The best order of 6 unequal line charges in a linear harmonic trap

6 classical particles move on the x axis: 2 of kind A (charge q = 3, trap energy x²) and 4 of kind B (charge q = 4, trap energy 0.5x²). A pair at distance r adds −qq′ ln r. Find the order in the ground state, and enclose its energy E₀.

Bounds, including the cost of other orders, are rounded outwards (lower ones down, upper ones up), and the closest rival's energy down and its slack up. Percentages come from the printed bounds.

Clusters first. Write each trap energy as kx²/2. The k total 8, so Lagrange's identity bounds the trap energy below by Σ_pairs kk′r²/16, and each pair can be minimized alone.
pair | number | energy | best r | minimum
AA | 1 | (1/4)r² − 9 ln r | 4.243 | −8.5067
AB | 8 | (1/8)r² − 12 ln r | 6.928 | −17.2272
BB | 6 | (1/16)r² − 16 ln r | 11.314 | −30.8162
So E₀ ≥ −331.23. The sum of a triple's three such pair energies has the minimum (certified as below) AAB −41.136 (×4), BAB −64.868 (×12), BBB −86.904 (×4). Each pair lies in 4 triples, and dividing the total by 4 gives E₀ ≥ −322.65. The 15 clusters of 4, divided by 6, give −308.57. The 6 clusters of 5, divided by 4, give −297.55.

In a fixed order each pair energy is convex in x′ − x, so it lies above its tangent at trial positions, a constant force qq′/r. The particles then decouple. With G the net force on one from the others, minimizing kx²/2 − Gx gives E ≥ E_trial − Σ (kx − G)²/(2k) for that whole order. Take BBAABB at −8.8, −4.6, −1.1, 1.1, 4.6, 8.8. For each later particle, a row gives the distance, the pair energy and the force on that particle.
B₁ | 4.2, −22.9614, 3.81 | 7.7, −24.4946, 1.558 | 9.9, −27.5104, 1.212 | 13.4, −41.5241, 1.194 | 17.6, −45.8864, 0.909
B₂ | 3.5, −15.0332, 3.429 | 5.7, −20.8856, 2.105 | 9.2, −35.5073, 1.739 | 13.4, −41.5241, 1.194
A₃ | 2.2, −7.0961, 4.091 | 5.7, −20.8856, 2.105 | 9.9, −27.5104, 1.212
A₄ | 3.5, −15.0332, 3.429 | 7.7, −24.4946, 1.558
B₅ | 4.2, −22.9614, 3.81
particle | G | kx | slack
B₁ | −8.683 | −8.8 | 0.0068
B₂ | −4.657 | −4.6 | 0.0016
A₃ | −2.421 | −2.2 | 0.012
A₄ | 2.421 | 2.2 | 0.012
B₅ | 4.657 | 4.6 | 0.0016
B₆ | 8.683 | 8.8 | 0.0068
The rows' pair energies sum to −162.3769 − 112.9502 − 55.4921 − 39.5278 − 22.9614, and the trap adds 101.0200. The minimum for BBAABB is therefore in [−292.330, −292.288].

trial for BBAABB | lower | upper | gap/(Σ_pairs qq′)
equal spacing 3.5 from −8.75, matched to the equilibrium | −298.7 | −288.8 | 4.9%
equilibrium rounded to 0.1 | −292.330 | −292.288 | 0.021%
equilibrium rounded to 0.01 | −292.30077 | −292.30065 | 6.0×10⁻⁵%
equilibrium rounded to 0.001 | −292.3006892 | −292.3006877 | 7.5×10⁻⁷%
Here Σ_pairs qq′ = 201. Measured from the final upper bound, the cluster bounds leave 19%, 15%, 8.1% and 2.6%.

The closest rival, BAABBB, taken at −8, −3.2, −0.9, 1.8, 5.2, 9.2, has the unbalanced forces 0.035, 0.191, −0.197, −0.191, 0.114, 0.048, so it can't go below its energy less its slack, −282.869 − 0.046 = −282.915. Certifying all 9 orders (up to reflection) at their equilibria, in interval arithmetic, took 0.02 s.
rank | order | spacings | E, at least
1 | BBAABB | 4.15, 3.48, 2.26, 3.48, 4.15 | −292.3006883
2 | BAABBB | 4.81, 2.24, 2.69, 3.46, 4.00 | −282.89
3 | BABABB | 4.73, 2.27, 2.59, 3.49, 4.11 | −282.14
4 | BABBAB | 4.71, 2.20, 3.00, 2.20, 4.71 | −271.19
5 | ABABBB | 1.96, 2.95, 2.74, 3.44, 3.98 | −260.88
6 | ABBABB | 1.88, 3.00, 2.58, 3.50, 4.09 | −259.47
7 | AABBBB | 2.18, 2.16, 3.08, 3.40, 3.94 | −253.27
8 | ABBBAB | 1.84, 2.96, 3.01, 2.17, 4.71 | −247.98
9 | ABBBBA | 1.81, 2.93, 3.03, 2.93, 1.81 | −224.34
The first equilibrium's energy is at most −292.3006882. So −292.3006883 ≤ E₀ ≤ −292.3006882, and the ground state is BBAABB. Any inequivalent order costs at least 9.4 more, about 4.7% of Σ_pairs qq′.